54 particles with the Gaussian core exp(−4r²) in a periodic 3D cell

54 identical classical particles lie in a periodic cell of volume 54, which is a cube. They and their images interact by v(r) = exp(−4r²). Enclose e₀, the least value of the energy per particle e.

Bounds are rounded outwards (lower ones down, upper ones up). Gaps come from the printed bounds.

The edges are 3.78, 3.78, 3.78, and the wave exp(2πik·x) with indices (n₁ n₂ n₃) has k² = q/14.287, where q = n₁² + n₂² + n₃². Take Ewald's split v = s + w with s = v and w = 0, as this Gaussian is narrow, and let a hat denote the Fourier transform. Then e = b + ½ Σ s(r) + ½ Σ m ŵ(k). The first sum is over a particle's partners and images, averaged over particles, and the second over k ≠ 0, with m = |Σ exp(2πik·x)|²/2916. The constant is b = [ŵ(0) − w(0)]/2 = 0. Both sums are nonnegative, so e₀ ≥ 0.

A Bravais lattice fits if its reciprocal basis has integer indices with determinant ±54. The best found are:
basis | q | first three r (partners) | ½ Σ s | e, at most
(1 1 4) (4 1 1) (1 4 1) | 18, 18, 18 | 1.091 (8), 1.26 (6), 1.782 (12) | 0.03945 | 0.0395
(2 3 −1) (3 −1 −3) (1 0 4) | 14, 19, 17 | 1.062 (2), 1.071 (2), 1.075 (2) | 0.04361 | 0.0437
(1 2 3) (1 4 −1) (3 −3 0) | 14, 18, 18 | 1.029 (2), 1.091 (6), 1.26 (4) | 0.043904 | 0.0440
(2 −1 −3) (1 −4 0) (4 2 0) | 14, 17, 20 | 0.995 (2), 1.093 (2), 1.133 (2) | 0.04424 | 0.0443
None of 304 numerical descents beats the first.

Following Delsarte and Yudin, move a function g(x) = Σ g_k cos(2πk·x)/54 from the first sum to the second. Both stay nonnegative if g lies below s summed over images and g_k ≥ −ŵ(k), and the bound rises by [g₀ − g(0)]/2. Linear programs find g, and Taylor bounds on boxes prove the inequality. Gaps are relative to the 0.0395 between b and the upper bound. The relaxed (dual) optimum can give an unused wave an impossible m ≤ −0.002, and the first with k² < 5.5 is named.
q up to | waves | lower bound | gap | violated | seconds
5 | 56 | 0.0036 | 91% | m(2 1 1) = −0.28 | 0.2
10 | 146 | 0.0267 | 32% | m(3 1 1) = −0.18 | 0.4
17 | 304 | 0.0352 | 11% | m(4 2 2) = −0.085 | 1.0
34 | 846 | 0.0363 | 8.1% | m(5 3 1) = −0.084 | 4.4
52 | 1574 | 0.0368 | 6.8% | m(6 3 3) = −0.0074 | 8.5
69 | 2468 | 0.0368 | 6.8% | m(6 5 3) = −0.061 | 21
So 0.0368 ≤ e₀ ≤ 0.0395.

Some waves of the best certificate, with m averaged over those related by symmetry (uncertified; 0 means zero within the solvers' tolerance):
indices | number | q | k | g_k | m, relaxed | m, trial
(1 0 0) | 6 | 1 | 0.265 | 0.203 | 0 | 0
(1 1 0) | 12 | 2 | 0.374 | 0.159 | 0 | 0
(1 1 1) | 8 | 3 | 0.458 | 0.123 | 0 | 0
(2 2 0) | 12 | 8 | 0.748 | 0.0280 | 0 | 0
(2 2 1) | 24 | 9 | 0.794 | 0.0201 | 0 | 0
(3 0 0) | 6 | 9 | 0.794 | 0.0201 | 0 | 0
(3 1 0) | 24 | 10 | 0.837 | 0.0138 | 0 | 0
(3 1 1) | 24 | 11 | 0.877 | 0.00922 | 0 | 0
(2 2 2) | 8 | 12 | 0.916 | 0.00605 | 0 | 0
(3 2 0) | 24 | 13 | 0.954 | 0.0035 | 0 | 0
(3 2 1) | 48 | 14 | 0.990 | 0.0020 | 0 | 0
(4 0 0) | 6 | 16 | 1.058 | 0.00063 | 0 | 0
(3 2 2) | 24 | 17 | 1.091 | 0 | 0.038 | 0
(4 1 0) | 24 | 17 | 1.091 | 0.00010 | 0 | 0
(3 3 0) | 12 | 18 | 1.122 | 0 | 0.18 | 0.50
(4 1 1) | 24 | 18 | 1.122 | 0 | 0.18 | 0.25
(3 3 1) | 24 | 19 | 1.153 | 0 | 0.12 | 0
(4 2 0) | 24 | 20 | 1.183 | 0 | 0.068 | 0
(4 2 1) | 48 | 21 | 1.212 | 0 | 0.014 | 0
(3 3 2) | 24 | 22 | 1.241 | 0 | 0.034 | 0
(4 4 2) | 24 | 36 | 1.587 | 0.00019 | 0 | 0.25
Over all waves, and from unrounded values, the trial's ½ Σ (ŵ + g_k) m is 22% of the gap, with 22% from (4 4 2), and its pairs' s − g is the rest.

The infinite fcc crystal has e = 0.0390. That lies within the enclosure, so no frustration is proved.